(s + d)⊗h pseudo-Jahn–Teller model: fourth level of a sector

A level |s⟩ (σz = −1) and five degenerate levels |i⟩ (σz = +1) are mixed by five degenerate vibrations aᵢ. Their number of quanta, N = Σaᵢ†aᵢ, has no cut-off, and in units of one quantum
H = N + 0.25σz + 0.8Σᵢ(|s⟩⟨i| + |i⟩⟨s|)(aᵢ + aᵢ†).
Enclose the fourth-lowest eigenvalue E among the states that H connects to |s⟩ with no quanta.

Bounds are rounded outwards (lower ones down, upper ones up). Gaps come from the printed numbers.

Rotations and reflections leave one state for each N: (Σaᵢ†²)ʲ on the starting state for N = 2j, and Σaᵢ†|i⟩⟨s| on that for N = 2j+1. Raising an |s⟩ state gives Σaᵢaᵢ† = N + 5 as the squared norm, and lowering it gives N. In this chain d(n) = ⟨n|H|n⟩ and β(n) = ⟨n−1|H|n⟩², counting sites from 0.
d(2j) = 2j − 0.25, β(2j) = 0.64(2j).
d(2j+1) = (2j+1) + 0.25 = 2j + 1.25, β(2j+1) = 0.64(2j+5).
Thus d = −0.25, 1.25, 1.75, 3.25, 3.75, 5.25, 5.75, 7.25, … and β = 0, 3.2, 1.28, 4.48, 2.56, 5.76, 3.84, 7.04, ….

For any weight q > 0, a link can lower the energy by at most qψ(n)² + (β/q)ψ(n−1)², by a completed square. So H ≥ diag R, with R(n) = d(n) − q(n) − β(n+1)/q(n+1) and q(0) = 0. For the tail, q(2j) = 0.32(2j) and q(2j+1) = 0.32(2j+5) give
R(2j) = 2j − 0.25 − 0.32(2j) − 2 = 1.36j − 2.25,
R(2j+1) = 2j + 1.25 − 0.32(2j+5) − 2 = 1.36j − 2.35.
Beyond site 12, R(n) ≥ R(13) = 5.81 ≥ x = 2.524, so there the pivots of H − x, eliminated inwards by p(n) = d(n) − x − β(n+1)/p(n+1), are at least q(n). From q(13) = 5.44, rounding down:
p(12): 9.226 − 10.88/5.44 → 7.226
p(11): 8.726 − 7.68/7.226 → 7.663
p(10): 7.226 − 9.6/7.663 → 5.973
p(9): 6.726 − 6.4/5.973 → 5.654
p(8): 5.226 − 8.32/5.654 → 3.754
p(7): 4.726 − 5.12/3.754 → 3.362
p(6): 3.226 − 7.04/3.362 → 1.132
p(5): 2.726 − 3.84/1.132 → −0.667
p(4): 1.226 + 5.76/0.667 → 9.861
p(3): 0.726 − 2.56/9.861 → 0.466
p(2): −0.774 − 4.48/0.466 → −10.388
p(1): −1.274 + 1.28/10.388 → −1.151
p(0): −2.774 + 3.2/1.151 → 0.006
With three negative pivots, Sylvester's law of inertia allows at most three levels below x, so E ≥ 2.524.

Cutting the chain after site 12 can only raise each level (Ritz). At x = 2.527, rounding up:
p(12): 9.223 → 9.223
p(11): 8.723 − 7.68/9.223 → 7.891
p(10): 7.223 − 9.6/7.891 → 6.007
p(9): 6.723 − 6.4/6.007 → 5.658
p(8): 5.223 − 8.32/5.658 → 3.753
p(7): 4.723 − 5.12/3.753 → 3.359
p(6): 3.223 − 7.04/3.359 → 1.128
p(5): 2.723 − 3.84/1.128 → −0.681
p(4): 1.223 + 5.76/0.681 → 9.682
p(3): 0.723 − 2.56/9.682 → 0.459
p(2): −0.777 − 4.48/0.459 → −10.537
p(1): −1.277 + 1.28/10.537 → −1.155
p(0): −2.777 + 3.2/1.155 → −0.006
Four are negative, so E < 2.527.

Likewise, with more digits and enough sites to converge, for levels 1 to 5:
level | uncoupled | lower | upper
1 | −0.25 | −1.6253 | −1.6252
2 | 1.25 | −0.1416 | −0.1415
3 | 1.75 | 1.3656 | 1.3657
4 | 3.25 | 2.5253 | 2.5254
5 | 3.75 | 3.1584 | 3.1585
Levels 4 and 5 stay at least 0.633 apart.

Levels 3 to 5 have the mean spacing D ≈ 0.896. Each row is a separate certificate, whose pivots keep more digits than the worked ones.
last site kept | lower (pivots) | upper (chain cut there) | gap/D | time
3 | 0.37 (tail) | 4.90 | 5.1 | 3 ms
5 | 1.73 (tail) | 2.77 | 1.2 | 4 ms
7 | 2.46 | 2.59 | 0.15 | 4 ms
9 | 2.517 | 2.531 | 0.016 | 4 ms
12 | 2.525342 | 2.525386 | 4.9e-5 | 4 ms
15 | 2.525365156 | 2.525365194 | 4.2e-8 | 4 ms
(tail): set by the least R further out.

The uncertified eigenvector's largest weights are 45% on site 1, 19% on site 0 and 11% on site 6, with ⟨N⟩ ≈ 2.41 and ⟨σz⟩ ≈ 0.337.